Lowest energy at 5 flux quanta per cell in a square lattice with plane group p4gm

A spinless charge in the infinite plane has H = (−i∇ − A)² + V, with

V = 0.6 C₁ − 0.5 C₂ + 0.3 C₃
C₁ = cos x cos y
C₂ = sin 2x sin y − sin x sin 2y
C₃ = cos 2x cos 2y

Lengths are in units of a/2π and energies of (2πħ/a)²/2m, for a square of side a. Reciprocal vectors G = (h, j) have integer entries, and |G|² = h² + j². The field B = curl A is uniform, and B times the cell's area is 2π × 5. Bound the bottom E₀ of the spectrum.

Bounds are rounded outwards (lower ones down, upper ones up) unless marked ≈, and the factors exp(−X/2) and √(1 − exp(−X)) below are rounded up. Percentages come from the printed numbers.

The cell's area is 4π², so B ≈ 0.795775, and without V the Landau levels are (2n + 1)B. Term by term V ≥ −(0.6×1 + 0.5×2 + 0.3×1) = −1.9, and subdividing the cell proves V ≥ v = −1.01. Hence E₀ ≥ B + v ≥ −0.215. By the diamagnetic inequality, E₀ is also at least its value with no field, which plane waves put above −0.074. To mix the two, let K = (−i∇ − A)² ≥ B and write H = 0.7K + (0.3K + V). The bracket is at least the bottom of −0.3∇² + V, which plane waves put above −0.226. So E₀ ≥ 0.7B − 0.226 ≥ 0.331, better than either.

Let P project on the lowest Landau level. It turns a wave exp(iG·r) into exp(−X/2) times a unitary, with X = |G|²/2B. These are the waves of V and V²:

wave | G² | sum of coefficients' sizes ≤ | X | exp(−X/2) ≤
C₁ | 2 | 1 | 1.2566 | 0.534
C₂ | 5 | 2 | 3.1416 | 0.208
C₃ | 8 | 1 | 5.0265 | 0.082
C₄ = cos 2x + cos 2y | 4 | 2 | 2.513 | 0.285
C₅ = cos 3x cos y + cos x cos 3y | 10 | 2 | 6.28 | 0.044
C₆ = sin 3x sin 2y − sin 2x sin 3y | 13 | 2 | 8.17 | 0.017
C₇ = cos 4x + cos 4y | 16 | 2 | 10.1 | 0.007
C₈ = sin 4x sin y − sin x sin 4y | 17 | 2 | 10.7 | 0.005
C₉ = cos 3x cos 3y | 18 | 1 | 11.3 | 0.004
C₁₀ = cos 4x cos 2y + cos 2x cos 4y | 20 | 2 | 12.6 | 0.002
C₁₁ = sin 4x sin 3y − sin 3x sin 4y | 25 | 2 | 15.7 | 0.001
C₁₂ = cos 4x cos 4y | 32 | 1 | 20.1 | 0.001

So ‖PVP‖ ≤ 0.6×0.534 + 1×0.208 + 0.3×0.082 = 0.553. Each wave leaks out of the level with amplitude √(1 − exp(−X)), so the squared coupling to higher levels is at most (0.6×0.846 + 1×0.979 + 0.3×0.997)² ≤ 3.189. It's also at most ‖PV²P‖, and
V² = 0.2375 − 0.035 C₁ + 0.15 C₂ + 0.09 C₃ + 0.0275 C₄ + 0.215 C₅ − 0.15 C₆ − 0.04 C₇ + 0.075 C₈ − 0.035 C₉ + 0.0625 C₁₀ − 0.075 C₁₁ + 0.0225 C₁₂
makes that at most 0.2375 + 0.035×0.534 + 0.3×0.208 + 0.09×0.082 + 0.055×0.285 + 0.43×0.044 + 0.3×0.017 + 0.08×0.007 + 0.15×0.005 + 0.035×0.004 + 0.125×0.002 + 0.15×0.001 + 0.0225×0.001 ≤ 0.368. The two blocks of H are at least B − 0.553 ≥ 0.2427 and 3B + v ≥ 1.3773. The 2×2 matrix with that diagonal and squared coupling 0.368 gives E₀ ≥ −0.021, which is no improvement. From above, the level's Gaussian state damps each wave by exp(−X). Centred at (0, 1)π, where C₁ ≈ −1.0000, C₂ ≈ 0 and C₃ ≈ 1.0000, it gives E₀ ≤ 0.627.

The unitaries for (1, 0) and (0, 1) commute up to exp(±2πi × 1/5), so they reduce to 5×5 clock and shift matrices, times phases exp(iθ₁) and exp(iθ₂). Now let P keep N levels. At each θ, Ritz's method gives an upper bound. Any E < (2N + 1)B + v is a lower one if no eigenvalue falls below it on subtracting [PV²P − (PVP)²]/[(2N + 1)B + v − E] (Schur). The best state's energy is stationary in θ, so a grid of half-spacing δ misses it by at most ½Σ|V(G)|(|h| + |j|)²δ² ≈ 8.10δ², an allowance that the lower bounds include.

N | (2N + 1)B + v | E₀ ≥ | E₀ ≤ | width/(B − E₀) | allowance for θ | time
1 | 1.38 | 0.371 | 0.600 | 88% | 0.0011 | 1.9 s
2 | 2.97 | 0.501 | 0.566 | 25% | 0.0011 | 2.2 s
4 | 6.15 | 0.531 | 0.544 | 5.0% | 0.0011 | 2.7 s
8 | 12.52 | 0.5350 | 0.5366 | 0.62% | 0.0011 | 5.4 s
20 | 31.62 | 0.5351 | 0.5363 | 0.46% | 0.0011 | 23 s

So 0.5351 ≤ E₀ ≤ 0.5363, and the lattice lowers the energy by between 0.2594 and 0.2607. The table's percentages take B − E₀ as 0.2594. The lowest level's upper bound alone finds 75% of the proved 0.2594. At other fields:

flux quanta | B | E₀ | B − E₀
0 | 0 | [−0.074, −0.073] | [0.073, 0.074]
3 | 0.4775 | [0.272, 0.276] | [0.201, 0.206]
5 | 0.795775 | [0.5351, 0.5363] | [0.2594, 0.2607]
10 | 1.5915 | [1.166, 1.168] | [0.423, 0.426]